The anatomy of a DQG certificate for nitrosoketene (C₂HNO₂), (10e, 10o)

The model geometry is planar Cs, with these bond lengths in Å: C1–O1 1.15; C1–C2 1.33; C2–N 1.37; N–O2 1.21; C2–H 1.08. Angles: N–C2–C1 123°, O1–C1–C2 165°, O2–N–C2 125°, H–C2–C1 124°. Dihedrals: N–C2–C1–O1 0°, O2–N–C2–C1 0°. H is the Coulomb Hamiltonian of 10 electrons in the 10 natural orbitals of a ¹A′ CASSCF/def2-SVP solution, with 13 inner orbitals (12 a′, 1 a″) kept full. This finite model is defined by its integrals in double precision, and its lower bounds say nothing about the continuum.

Orbitals (Cs labels; main atomic weights):
1 (a′): σ(C2–H); C2 2p 40%, H 1s 40%
2 (a′): σ(C1–O1); O1 2p 62%, C1 2p 22%
3 (a″): π(C1–O1); O1 2p 80%, C1 2p 14%
4 (a′): in-plane π(C1–O1); O1 2p 68%, C1 2p 30%
5 (a″): π(N–O2); O2 2p 61%, N 2p 34%
6 (a″): π*(N–O2); N 2p 51%, O2 2p 37%
7 (a′): in-plane π*(C1–O1); C1 2p 59%, O1 2p 29%
8 (a″): π*(C1–O1, C1–C2); C1 2p 41%, C2 2p 20%, non-valence 24%
9 (a′): σ*(C1–O1); C1 2s 29%, C1 2p 21%, O1 2p 19%, non-valence 12%
10 (a′): σ*(C2–H); H 1s 50%, C2 2p 24%

The determinant Φ with occupations |2222200000⟩ lies at −280.1189 hartree. E is H's lowest singlet eigenvalue, in millihartree (mEh) from there, and −E will be called the correlation energy. Which spin and symmetry blocks of the D, Q and G conditions carry the lower bound, and which squares hold its slack?

Energy bounds are rounded outwards (lower ones down, upper ones up). The gaps and percentages that follow come from the printed numbers, except the channels' shares in Φ and Ψ, which are rounded to add up to 100%.

⟨H⟩ is linear in the one- and two-electron density matrices (the moments), so its minimum under conditions that every state obeys is a lower bound, here certified in interval arithmetic. The minimizing moments are called the optimum. With annihilators a, occupations n = a†a and their total N, ⟨B†B⟩ ≥ 0 for any linear combination B of monomials aa (D), a†a† (Q) or a†a (G). The moments are spin-invariant, and obey the sum rules ⟨X(N − 10)⟩ = ⟨XS_z⟩ = 0 for X = 1 or a†a. So the 10 electrons form 15 singlet and 30 triplet pairs, as do the 10 holes. The singlet operators are P(p,q) = (a_p↑a_q↓ + a_q↑a_p↓)/√2, P(p,p) = a_p↑a_p↓ and C(p,q) = (a†_p↑a_q↑ + a†_p↓a_q↓)/√2, and the triplets are represented by R(p,q) = a_p↑a_q↑ and M(p,q) = a†_p↑a_q↓. Each condition thus splits into a singlet and a triplet channel, which are matrices with a row for each operator.

Full CI (9,772 ¹A′ functions) gives a state Ψ with the leading weights |2222200000⟩ 0.894, |2222020000⟩ 0.047, |2220202000⟩ 0.013, |2211201100⟩ 0.010, |2121201010⟩ 0.0064, |0222200002⟩ 0.0057 and occupations 1.984, 1.980, 1.967, 1.950, 1.898, 0.105, 0.051, 0.030, 0.020, 0.016. Ψ proves E ≤ −181.01 and is numerically exact, so a lower bound's gap to that is its own slack. DQG gives E ≥ −187.19 in 2.1 s, a gap of 6.18 mEh, or 3.4% of the correlation energy.

The multipliers found write H − L = Σ w B†B, with L the bound and w ≥ 0 in mEh, up to the sum rules and the spin average. So in Φ the squares add up to −L = 187.19 mEh. These are the largest, with the leading terms of each normalized B (all such details are uncertified).
block | terms of B that annihilate Φ | its other terms | w | ⟨B†B⟩ in Φ | product
G singlet A′ | 0.47 C(2,9) + 0.33 C(3,8) − 0.31 C(4,7) + … | −0.29 C(1,1) − 0.25 C(5,5) + 0.20 C(2,2) + 0.19 C(3,3) + 0.15 C(4,4) + … | 2355 | 0.030 | 70.7
G singlet A′ | 0.66 C(2,9) + 0.24 C(6,6) − 0.20 C(9,9) + … | 0.25 C(5,5) − 0.21 C(2,2) + 0.21 C(1,1) − 0.14 C(4,4) − 0.10 C(3,3) + … | 1218 | 0.020 | 24.4
G triplet A′ | 0.83 M(5,6) + 0.27 M(1,10) + 0.22 M(1,1) + … | −0.20 M(6,5) + … | 338 | 0.040 | 13.5
G singlet A′ | 0.83 C(5,6) − 0.33 C(5,8) + 0.15 C(6,6) + … | 0.20 C(6,5) + 0.16 C(5,5) − 0.14 C(1,1) − 0.03 C(2,2) + … | 299 | 0.042 | 12.6
That is 65% of the sum.

In Ψ they add up to the gap, and the bound would be exact if every B annihilated Ψ. These are the largest there.
block | terms of B that annihilate Φ | its other terms | w | ⟨B†B⟩ in Ψ | product
G singlet A′ | 0.47 C(2,9) + 0.33 C(3,8) − 0.31 C(4,7) + … | −0.29 C(1,1) − 0.25 C(5,5) + 0.20 C(2,2) + 0.19 C(3,3) + 0.15 C(4,4) + … | 2355 | 0.00033 | 0.777
G singlet A′ | 0.66 C(2,9) + 0.24 C(6,6) − 0.20 C(9,9) + … | 0.25 C(5,5) − 0.21 C(2,2) + 0.21 C(1,1) − 0.14 C(4,4) − 0.10 C(3,3) + … | 1218 | 0.00034 | 0.414
G singlet A′ | 0.45 C(3,8) − 0.42 C(4,7) − 0.40 C(2,9) + … | −0.14 C(2,2) + 0.14 C(1,1) − 0.07 C(7,4) + 0.05 C(3,3) + 0.05 C(8,3) + … | 539 | 0.00072 | 0.388
G singlet A′ | 0.62 C(4,9) − 0.57 C(2,7) − 0.32 C(3,8) + … | 0.11 C(2,2) − 0.06 C(1,1) + 0.04 C(7,4) − 0.03 C(3,3) − 0.03 C(9,2) + … | 517 | 0.00068 | 0.352
That is 31% of the sum.

Each channel's share of those two sums, over all its squares before rounding, and the bound without it:
channel | rows | in Φ | in Ψ | E ≥ without it | factor on the gap
D singlet | 55 | 6% | 6% | −192.03 | ×1.78
D triplet | 45 | < 1% | 4% | −188.00 | ×1.13
Q singlet | 55 | 8% | 7% | −191.88 | ×1.76
Q triplet | 45 | < 1% | 2% | −187.80 | ×1.10
G singlet | 100 | 69% | 68% | −1500 | ×213
G triplet | 100 | 17% | 13% | −200.36 | ×3.13

Without the G singlet, the optimum violates G, for example on orbitals 3 [π(C1–O1)], 5 [π(N–O2)], 6 [π*(N–O2)] and 8 [π*(C1–O1, C1–C2)]. Take B₁ = a†₅↑a₃↑, B₂ = a†₆↑a₈↑ and B₃ = a†₅↑a₈↑.
rounded mean of | Ψ | optimum
B₁†B₁ = n₃↑(1−n₅↑) = n₃↑ − n₃↑n₅↑ | 0.050 | 0.320
B₂†B₂ = (1−n₆↑)n₈↑ = n₈↑ − n₆↑n₈↑ | 0.014 | 0.111
B₃†B₃ = (1−n₅↑)n₈↑ = n₈↑ − n₅↑n₈↑ | 0.002 | 0.084
B₁†B₂ = a†₃↑a₅↑a†₆↑a₈↑ = a†₃↑a†₆↑a₈↑a₅↑ | −0.001 | −0.196
B₁†B₃ = (1 − n₅↑)a†₃↑a₈↑ | 0.000 | 0.056
B₂†B₃ = −n₈↑a†₅↑a₆↑ | 0.000 | 0.127
For B = B₁ + B₂ − B₃, the last column gives ⟨B†B⟩ = 0.320 + 0.111 + 0.084 − 2×0.196 − 2×0.056 − 2×0.127 = −0.243, against 0.064 in Ψ.

Without the G triplet, the optimum violates G, for example on orbitals 1 [σ(C2–H)] and 5 [π(N–O2)]. Take B₁ = a†₅↑a₅↓ and B₂ = a†₁↑a₁↓.
rounded mean of | Ψ | optimum
B₁†B₁ = (1−n₅↑)n₅↓ = n₅↓ − n₅↑n₅↓ | 0.000 | 0.000
B₂†B₂ = (1−n₁↑)n₁↓ = n₁↓ − n₁↑n₁↓ | 0.001 | 0.000
B₁†B₂ = a†₅↓a₅↑a†₁↑a₁↓ = a†₁↑a†₅↓a₅↑a₁↓ | 0.000 | −0.010
In the last column B₁ has a mean square of about zero, which by Cauchy–Schwarz leaves no room for such a cross term. For B = B₁ + B₂, ⟨B†B⟩ = 0.000 + 0.000 − 2×0.010 = −0.020, against 0.001 in Ψ.

Without the D singlet, the optimum violates D, for example on orbitals 5 [π(N–O2)], 6 [π*(N–O2)] and 7 [in-plane π*(C1–O1)]. Take B₁ = a₅↓a₅↑, B₂ = a₆↓a₆↑ and B₃ = a₇↓a₇↑.
rounded mean of | Ψ | optimum
B₁†B₁ = n₅↑n₅↓ | 0.949 | 0.947
B₂†B₂ = n₆↑n₆↓ | 0.050 | 0.050
B₃†B₃ = n₇↑n₇↓ | 0.015 | 0.014
B₁†B₂ = a†₅↑a†₅↓a₆↓a₆↑ | −0.217 | −0.218
B₁†B₃ = a†₅↑a†₅↓a₇↓a₇↑ | 0.000 | 0.001
B₂†B₃ = a†₆↑a†₆↓a₇↓a₇↑ | 0.000 | −0.013
For B = B₁ + 4B₂ + 2B₃, the last column gives ⟨B†B⟩ = 0.947 + 16×0.050 + 4×0.014 − 8×0.218 + 4×0.001 − 16×0.013 = −0.145, against 0.073 in Ψ.

Without the Q singlet, the optimum violates Q, for example on orbitals 3 [π(C1–O1)], 5 [π(N–O2)] and 6 [π*(N–O2)]. Take B₁ = a†₆↑a†₆↓, B₂ = a†₅↑a†₅↓ and B₃ = a†₃↑a†₃↓.
rounded mean of | Ψ | optimum
B₁†B₁ = (1−n₆↑)(1−n₆↓) = 1 − n₆↑ − n₆↓ + n₆↑n₆↓ | 0.945 | 0.944
B₂†B₂ = (1−n₅↑)(1−n₅↓) = 1 − n₅↑ − n₅↓ + n₅↑n₅↓ | 0.051 | 0.050
B₃†B₃ = (1−n₃↑)(1−n₃↓) = 1 − n₃↑ − n₃↓ + n₃↑n₃↓ | 0.007 | 0.006
B₁†B₂ = a₆↓a₆↑a†₅↑a†₅↓ = a†₅↑a†₅↓a₆↓a₆↑ | −0.217 | −0.219
B₁†B₃ = a₆↓a₆↑a†₃↑a†₃↓ = a†₃↑a†₃↓a₆↓a₆↑ | −0.011 | −0.037
B₂†B₃ = a₅↓a₅↑a†₃↑a†₃↓ = a†₃↑a†₃↓a₅↓a₅↑ | 0.002 | −0.002
For B = B₁ + 4B₂ + 3B₃, the last column gives ⟨B†B⟩ = 0.944 + 16×0.050 + 9×0.006 − 8×0.219 − 6×0.037 − 24×0.002 = −0.224, against 0.070 in Ψ.

Without the D triplet, the optimum violates D, for example on orbitals 1 [σ(C2–H)], 2 [σ(C1–O1)], 9 [σ*(C1–O1)] and 10 [σ*(C2–H)]. Take B₁ = a₁₀↑a₁↑ and B₂ = a₉↑a₂↑.
rounded mean of | Ψ | optimum
B₁†B₁ = n₁↑n₁₀↑ | 0.0007 | 0.0002
B₂†B₂ = n₂↑n₉↑ | 0.0014 | 0.0002
B₁†B₂ = a†₁↑a†₁₀↑a₉↑a₂↑ | 0.0005 | 0.0007
In the last column the cross term's size exceeds the Cauchy–Schwarz limit √(0.0002×0.0002) = 0.0002. For B = B₁ − B₂, ⟨B†B⟩ = 0.0002 + 0.0002 − 2×0.0007 = −0.0010, against 0.0011 in Ψ.

Dropping a single symmetry block of G gives these lower bounds, and factors on the gap.
symmetry | rows | singlet | triplet
A′ | 52 | −1491 (×212) | −199.84 (×3.05)
A″ | 48 | −194.87 (×2.24) | −187.23 (×1.01)